Lehmann's bounds on two ¹Σ⁺ levels of Li₂H⁵⁺ (line, R = 1 bohr)

Two electrons move in the continuum around fixed nuclei: Li(1), Li(2) and H lie on a line in that order, with spacing R, where R = 1. In atomic units Ĥ = h₁ + h₂ + 1/r₁₂, with h = −∇²/2 − 3/r_Li(1) − 3/r_Li(2) − 1/r_H. Energies omit the nuclear repulsion, 3/1 + 9/1 + 3/2 = 13.5. The point group is C∞v, of whose rotations about the z axis only multiples of 45° are used to sort the states. In the sector ¹Σ⁺ (totally symmetric), the levels are E₀ ≤ E₁ ≤ …, with each multiplet counted once. Enclose the lowest few together.

Energy bounds are rounded outwards (lower ones and ρ down, upper ones up), and certified gaps are rounded up. The height above E₀ and its percentage come from the printed bounds.

The states of h below −1.23 are counted by the eigenvalues above 1 of its Birman–Schwinger kernel. Expanding that in 1950 Sturmians, with a bound on the rest, shows that eigenvalue number 30 is at most 0.977, so there are only 29: 9×σ + 6×π + 3×δ + φ. Gaussian orbitals |i⟩ approximate those, and 3×σ + 2×π more allow for correlation. Bounds on their residuals prove h ≥ Σ eᵢ|i⟩⟨i| − 1.23(1 − P), where P projects on all 36. These are the main ones used below, with their radius about the centre of charge, their mean inverse distance from each kind of centre (which shows where they sit) and their e:

orbital | √⟨r²⟩ | ⟨1/r_Li(1)⟩ | ⟨1/r_Li(2)⟩ | ⟨1/r_H⟩ | e
1σ | 0.650 | 1.80 | 2.36 | 0.78 | −8.948
2σ | 0.838 | 2.36 | 1.86 | 0.77 | −7.087
3σ | 1.47 | 0.68 | 1.12 | 1.47 | −3.874
4σ | 1.6 | 0.93 | 0.78 | 0.66 | −3.155
5σ | 1.9 | 0.87 | 0.77 | 0.47 | −2.757

Without repulsion a configuration has its bare energy, the sum of its e. A state with an electron outside P is only known to lie above −8.948 − 1.23 = −10.178, a ceiling on every bound from these orbitals. Bazley's projection restores part of the repulsion: by Cauchy–Schwarz, 1/r₁₂ is at least the operator that is (Q r₁₂ Q)⁻¹ on a set Q of configurations and 0 elsewhere, so that replacement lowers every level.

Alone in Q, a configuration is lifted by 1/⟨r₁₂⟩, which is less than its true ⟨1/r₁₂⟩, while the others stay at their bare energies. The lowest few are:

sector | configuration | bare | ⟨r₁₂⟩ | bare + 1/⟨r₁₂⟩ | ⟨1/r₁₂⟩
¹Σ⁺ | (1σ)² | −8.948 − 8.948 = −17.896 | 0.8261 | −16.69 | 1.62
¹Σ⁺ | 1σ 2σ | −8.948 − 7.087 = −16.035 | 0.7044 | −14.62 | 1.94
¹Σ⁺ | (2σ)² | −7.087 − 7.087 = −14.174 | 0.9935 | −13.17 | 1.49
¹Σ⁺ | 1σ 3σ | −8.948 − 3.874 = −12.822 | 1.500 | −12.16 | 0.948
¹Σ⁺ | 1σ 4σ | −8.948 − 3.155 = −12.103 | 1.590 | −11.47 | 0.809
¹Σ⁺ | 1σ 5σ | −8.948 − 2.757 = −11.705 | 1.809 | −11.15 | 0.774
¹Σ⁺ | 2σ 3σ | −7.087 − 3.874 = −10.961 | 1.591 | −10.33 | 0.877

That projection supplies a ρ ≤ Eₙ. Take the lowest n Ritz functions ψ of K correlated Gaussians, with upper bounds λ and residuals r = (Ĥ − λ)ψ. If their matrix of (Ĥ − x)(Ĥ − ρ) has k negative eigenvalues, then at least k levels lie between x and ρ, so Eₙ₋ₖ > x. That is Lehmann's bound. Even with half its kinetic energy, h is certified to stay above −13.8. So with T the electrons' kinetic energy and any s > 0, Ĥ + c ≥ (T + s)/2 for c = 27.6 + s/2. Dividing the product by Ĥ + c gives a weighted bound, in which (ρ + c)μ takes the place of ‖r‖² when x is near λ, for a certified μ ≥ 2⟨r|(T + s)⁻¹|r⟩. For comparison, "one by one" estimates the gap from applying that to single functions from the top down, each taking as its ρ the better of the result for the level above and Bazley's bound on it.

¹Σ⁺ has 12·13/2 (σ⊗σ) + 8·9/2 (π⊗π) + 3·4/2 (δ⊗δ) + 1·2/2 (φ⊗φ) = 121 configurations. With Q made from the lowest orbitals:

orbitals | size of Q | E₀ ≥ | E₁ ≥ | E₂ ≥
1 | 1 | −16.686 | −16.035 | −14.174
2 | 3 | −16.623 | −14.601 | −13.057
4 | 4 | −16.614 | −14.601 | −13.055
5 | 7 | −16.586 | −14.590 | −13.035
7 | 16 | −16.574 | −14.540 | −13.000
13 | 22 | −16.570 | −14.534 | −12.997
18 | 47 | −16.561 | −14.523 | −12.984
29 | 73 | −16.557 | −14.513 | −12.978
31 | 94 | −16.523 | −14.464 | −12.928
36 | 121 | −16.488 | −14.391 | −12.879

Take n = 2, ρ = −12.879, s = 5 and c = 30.1. In brackets is each Ritz value's gap to its weighted lower bound, with both rounded outwards:

K | λ₀ | λ₁ | seconds
8 | −16.243 (1.673) | −14.055 (3.221) | 0.1
16 | −16.370 (0.367) | −14.166 (1.403) | 0.3
32 | −16.395 (0.083) | −14.213 (0.316) | 0.6
64 | −16.401 (0.014) | −14.223 (0.047) | 1.6
128 | −16.4027 (0.0014) | −14.2245 (0.0049) | 5.4
256 | −16.40282 (0.00013) | −14.22463 (0.00049) | 23

At K = 256, the certified gaps compare with the estimates from the matrix's diagonal alone:

level | ‖r‖²/(ρ − λ) | unweighted gap | μ(ρ + c)/(ρ − λ) | weighted gap | one by one
E₀ | 0.939/3.52382 ≈ 0.27 | 0.27 | 2.42×10⁻⁵·17.221/3.52382 ≈ 0.00012 | 0.00013 | 0.00018
E₁ | 0.842/1.34563 ≈ 0.63 | 0.63 | 3.74×10⁻⁵·17.221/1.34563 ≈ 0.00048 | 0.00049 | 0.00048

level | leading configurations (uncertified) | best enclosure | height above E₀
E₀ | (1σ)² 97% | [−16.40295, −16.40282] | —
E₁ | 1σ 2σ 96% | [−14.22512, −14.22463] | [2.17770, 2.17832] (±0.014%)